Ground-state bootstrap of a double well coupled to three harmonic modes

On the whole of ℝ⁴, with ħ = 1, H = ½(p_x² + p_y² + p_z² + p_w²) + V and
  V = 0.5(x² − 1)² + 2(y − x²/4)² + 0.5(z − x/2)² + (w − x²/2)².
Bound the ground energy E₀ on both sides.

Bounds, including derived ones, are rounded outwards (lower ones down, upper ones up). Widths and growth factors come from the printed numbers, and keep two significant digits.

Expanded, V = 0.875x⁴ − x²y − x²w − 0.875x² − 0.5xz + 2y² + 0.5z² + w² + 0.5. The ground state is invariant under (x, z) → (−x, −z). The partial derivatives of V are
  V_x = 3.5x³ − 2xy − 2xw − 1.75x − 0.5z
  V_y = −x² + 4y
  V_z = −0.5x + z
  V_w = −x² + 2w
Stationarity, ⟨[H, O]⟩ = 0, gives
  O = xp_x: ⟨p_x²⟩ = 3.5⟨x⁴⟩ − 2⟨x²y⟩ − 2⟨x²w⟩ − 1.75⟨x²⟩ − 0.5⟨xz⟩
  O = yp_y: ⟨p_y²⟩ = −⟨x²y⟩ + 4⟨y²⟩
  O = zp_z: ⟨p_z²⟩ = −0.5⟨xz⟩ + ⟨z²⟩
  O = wp_w: ⟨p_w²⟩ = −⟨x²w⟩ + 2⟨w²⟩
  O = p_y: −⟨x²⟩ + 4⟨y⟩ = 0
  O = p_w: −⟨x²⟩ + 2⟨w⟩ = 0
So E₀ = ⟨ε⟩, with ε = 2.625x⁴ − 2.5x²y − 2.5x²w − 1.75x² − xz + 4y² + z² + 2w² + 0.5.

Every state has ⟨O†O⟩ ≥ 0, and the ground state also has ⟨O†[H, O]⟩ ≥ 0, as O cannot lower its energy. For O = ∂_x + W, with a polynomial W, these are ⟨P⟩ ≥ 0 and ⟨N⟩ ≥ 0, where
  P = xV_x + W² − W_x, N = ½V_xx − 2WV_x + 0.5|∇W|², and likewise in the other variables.

From below:
  O = ∂_x + 0.6x − 0.3z: P₁ = 3.5x⁴ − 2x²y − 2x²w − 1.39x² − 0.86xz + 0.09z² − 0.6
  O = ∂_y + 2y − 0.5x²: P₂ = 0.25x⁴ − 3x²y + 8y² − 2
  O = ∂_z − 0.3x + 0.9z: P₃ = 0.09x² − 1.04xz + 1.81z² − 0.9
  O = ∂_w + 1.4w − 0.7x²: P₄ = 0.49x⁴ − 2.96x²w + 3.96w² − 1.4
  ε − 0.5P₁ − 0.5P₂ − 0.5P₃ − 0.5P₄ = 0.505x⁴ − 0.02x²w − 1.1x² − 0.05xz + 0.05z² + 0.02w² + 2.95
This equals 2.31 + Σ vᵀGv, where the positive pivots of G's Gaussian elimination show that it is a sum of squares:
  v = (w, x², 1), G = [0.02, −0.01, 0; −0.01, 0.505, −0.557; 0, −0.557, 0.64], pivots ≈ 0.020, 0.50, 0.020
  v = (z, x), G = [0.05, −0.025; −0.025, 0.014], pivots ≈ 0.050, 0.0015
Hence E₀ ≥ 2.31.

Give weight 1 to x and weight 2 to y, z, w and each momentum. Both conditions, for all O up to a total weight, and stationarity, for products of two such O, form a semidefinite program in the moments. Its least and greatest ⟨H⟩ bound E₀, and its duals are checked exactly. The width between the bounds is relative to the zero-point energy, E₀ − min V ≈ 2.90.

constraints | free moments | lower | upper | width | seconds
⟨V⟩ with position moments only | 11 | 0 | none | — | 0.02
weight 2, without ⟨O†[H, O]⟩ ≥ 0 | 8 | 2.36 | none | — | 0.03
weight 2 (10 operators) | 8 | 2.36 | 3.25 | 0.31 | 0.05
weight 3 (18 operators) | 24 | 2.889 | 3.05 | 0.056 | 0.1
weight 4 (54 operators) | 66 | 2.904837 | 2.904888 | 1.8×10⁻⁵ | 1
weight 5 (90 operators) | 176 | 2.90485841 | 2.90485939 | 3.4×10⁻⁷ | 9

Trial states give E₀ ≤ 2.980 (Hartree product) and E₀ ≤ 2.9048677 (20 oscillator states a variable). The bootstrap's upper bound passes the first at weight 4.

With constraints left out at weight 4, each bound's distance from the opposite end of the best interval, [2.90485841, 2.90485939], grows by the factor in brackets:

restriction | lower | upper
no O above weight 2 mixes variables | 2.876 (×1300) | 3.03 (×4200)
⟨O†O⟩ only without momenta | 2.63 (×12000) | 2.916 (×380)
⟨O†[H, O]⟩ ≥ 0 only to weight 3, stationarity kept | 2.9003 (×200) | 3.05 (×4900)
no O of weight 4 acts on z | 2.90467 (×8.5) | 2.90541 (×19)
no O of weight 4 acts on w | 2.90461 (×11) | 2.90568 (×28)

The same constraints bound other means. The further columns are uncertified.

mean of | certified at weight 4 | a loose optimum at weight 2, without ⟨O†[H, O]⟩ ≥ 0 | Hartree product state
y | [0.13013, 0.13016] | 0.27 | 0.11
w | [0.26026, 0.26031] | 0.55 | 0.23
x² | [0.52052, 0.52062] | 1.09 | 0.45
y² | [0.27448, 0.27450] | 0.32 | 0.26
z² | [0.55352, 0.55356] | 0.66 | 0.50
w² | [0.44471, 0.44473] | 0.65 | 0.40
x²y² | [0.15903, 0.15907] | not fixed | 0.12
z²w² | [0.25222, 0.25225] | not fixed | 0.20
yw | [0.04703, 0.04705] | 0.15 | 0.025

O = x + 0.9z + 0.14xy + 0.22xw − 0.12x³ has zero mean, ⟨O[H, O]⟩ ≤ 0.846 and ⟨O²⟩ ≥ 1.1934, so E₁ − E₀ ≤ 0.709 (diagonalization gives 0.703). The variance of y is at least 0.257, so the dipole sum rule makes its polarizability at least 4 × 0.257² ≥ 0.264. The harmonic approximation min V + ½Σω, with min V ≈ 0 and ω ≈ 0.92, 1.13, 1.85, 2.95, gives 3.425, which is provably too high.